Rydberg blockade on a 23-site patch of the honeycomb lattice, at detuning Δ = 0.5

23 atoms sit on a triangular grid of spacing 1 (dots are empty):
   .   1   .   .
 2   .   3   4
   5   6   .   7
 8   .   9  10
  11  12   .  13
14   .  15  16
  17  18   .  19
20   .  21  22
   .  23   .   .
A radius of 1.9 blockades 72 pairs. No such pair may be doubly excited. In units of half the Rabi frequency, H = −Σ σˣᵢ − Δk on the allowed configurations, where k counts excited atoms and Δ = 0.5. Bound the lowest energy E₀.

Bounds, including those on Hψ/ψ, ⟨k⟩ and the cliques' levels, are rounded outwards (lower ones down, upper ones up). Widths come from the printed bounds.

Keeping the blockade only inside the cliques {1,3,4,6}, {2,5}, {7,9,10,13}, {8,11,12,14}, {15,16,19}, {17,20}, {18,21,22,23} enlarges the space, which can only lower the energy. Each clique is then a superatom whose drive grows as √size, with lowest level −(0.5 + √(0.25 + 4×4))/2 > −2.266, −(0.5 + √(0.25 + 4×3))/2 = −2 and −(0.5 + √(0.25 + 4×2))/2 > −1.687, so E₀ ≥ −4×2.266 − 2 − 2×1.687 = −14.438.

Off-diagonal elements are ≤ 0, so E₀ ≥ min Hψ/ψ for any ψ > 0 (Barta). The N(k) configurations with k excitations leave at most F(k) atoms free to be excited. Take ψ = 0.63ᵏ. Then Hψ/ψ (last column) is lowest for an excited set that leaves the most free:
k | N | such a set | its free atoms | F | −k/0.63 − 0.5k − 0.63F ≥
0 | 1 | {} | {1…23} | 23 | −14.49
1 | 23 | {1} | {5,7…23} | 18 | −13.43
2 | 181 | {1,5} | {7,10,12…23} | 14 | −13
3 | 604 | {1,5,7} | {12,14…23} | 11 | −13.2
4 | 870 | {1,5,7,12} | {17,19…23} | 6 | −12.13
5 | 490 | {1,5,7,12,17} | {19,22,23} | 3 | −12.33
6 | 83 | {1,5,7,12,17,19} | {23} | 1 | −13.16
7 | 1 | {1,5,7,12,17,19,23} | {} | 0 | −14.62
So this ψ gives E₀ ≥ −14.62. From above, ψ = 0.55ᵏ weights the rows by N×0.3025ᵏ ≈ 1, 6.96, 16.6, 16.7, 7.28, 1.24, 0.0636, 0.000232. The unrounded weights give ⟨k⟩ ≥ 2.528, so E₀ ≤ −(0.5 + 2/0.55)⟨k⟩ ≤ −10.45.

Now let ψ be any function of k. Barta gives E₀ ≥ −12.75 if every ratio r(k) = ψ(k+1)/ψ(k) has F(k)r(k) ≤ 12.75 − 0.5k − k/r(k−1). Rounding each down:
  r(0) = 12.75/23 → 0.5543
  r(1) = (12.75 − 0.5 − 1/0.5543)/18 → 0.5803
  r(2) = (12.75 − 1 − 2/0.5803)/14 → 0.5931
  r(3) = (12.75 − 1.5 − 3/0.5931)/11 → 0.5628
  r(4) = (12.75 − 2 − 4/0.5628)/6 → 0.6071
  r(5) = (12.75 − 2.5 − 5/0.6071)/3 → 0.6713
  r(6) = (12.75 − 3 − 6/0.6713)/1 → 0.8121
and finally 12.75 − 3.5 − 7/0.8121 ≈ 0.63 ≥ 0. This is a tridiagonal eigenproblem with squared off-diagonals (k+1)F(k) = 23, 36, 42, 44, 30, 18, 7. Rayleigh's upper bound replaces F(k) by its mean (k+1)N(k+1)/N(k), giving 23, 2²×181/23 ≈ 31.5, 3²×604/181 ≈ 30.0, 4²×870/604 ≈ 23.0, 5²×490/870 ≈ 14.1, 6²×83/490 ≈ 6.10, 7²×1/83 ≈ 0.590.

Or each excited atom brings its own factor:
atoms | neighbours | factor | true occupation ≈
1, 23 | 1: {2,3,4,6} | 0.68 | 0.22
2, 20 | 2: {1,5,6,8} | 0.7 | 0.19
4, 22 | 4: {1,3,6,7,10} | 0.6 | 0.13
7, 19 | 7: {3,4,9,10,13} | 0.76 | 0.16
3, 21 | 3: {1,4,5,6,7,9} | 0.6 | 0.10
5, 17 | 5: {2,3,6,8,9,11} | 0.68 | 0.15
8, 14 | 8: {2,5,6,11,12,14} | 0.49 | 0.09
13 | 13: {7,9,10,15,16,19} | 0.36 | 0.11
10, 16 | 10: {4,6,7,9,12,13,16} | 0.6 | 0.09
11 | 11: {5,8,9,12,14,15,17} | 0.62 | 0.09
6, 18 | 6: {1…5,8,9,10,12} | 0.35 | 0.02
9, 15 | 9: {3,5,6,7,10,11,12,13,15} | 0.49 | 0.05
12 | 12: {6,8,9,10,11,14,15,16,18} | 0.68 | 0.12
Of the 2253 configurations, none is worse than the first of these three:
  {2,4,11,13,20,22} excited, none free: −3 − 2/0.7 − 2/0.6 − 1/0.62 − 1/0.36 ≥ −13.582
  {2,4,11,13,20,21} excited, none free: −3 − 2/0.7 − 2/0.6 − 1/0.62 − 1/0.36 ≥ −13.582
  {2,3,11,13,20,21} excited, none free: −3 − 2/0.7 − 2/0.6 − 1/0.62 − 1/0.36 ≥ −13.582
So E₀ ≥ −13.582, against −14.62 with one factor.

Barta's and Rayleigh's bounds, each optimized separately, with parameters counted after symmetry and widths relative to the 7.2506 that driving provably gains below −3.5:
  ψ(k), from the two tridiagonal eigenvalues (7 parameters): [−12.7481, −10.5048], 31%
  a factor per excited atom (13 parameters): [−13.5346, −10.6393], 40%
  × a function of k (19 parameters): [−12.3066, −10.6693], 23%
  × a factor per free atom (32 parameters, 0.1 s): [−11.1276, −10.7418], 5.3%
  × pair factors at distance 2 in the blockade graph (78 parameters, 1 s): [−10.9449, −10.7453], 2.8%
  eigenvector (all 2253 configurations): [−10.7507, −10.7506]

Elsewhere ψ(k) gives [−4.65, −4.33] at Δ = −4, [−11.22, −9.32] at Δ = 0, [−18.64, −15.56] at Δ = 2 and [−140.36, −140.02] at Δ = 20. For large Δ the ends approach −7Δ − 7/Δ and −7Δ − 0.590/Δ.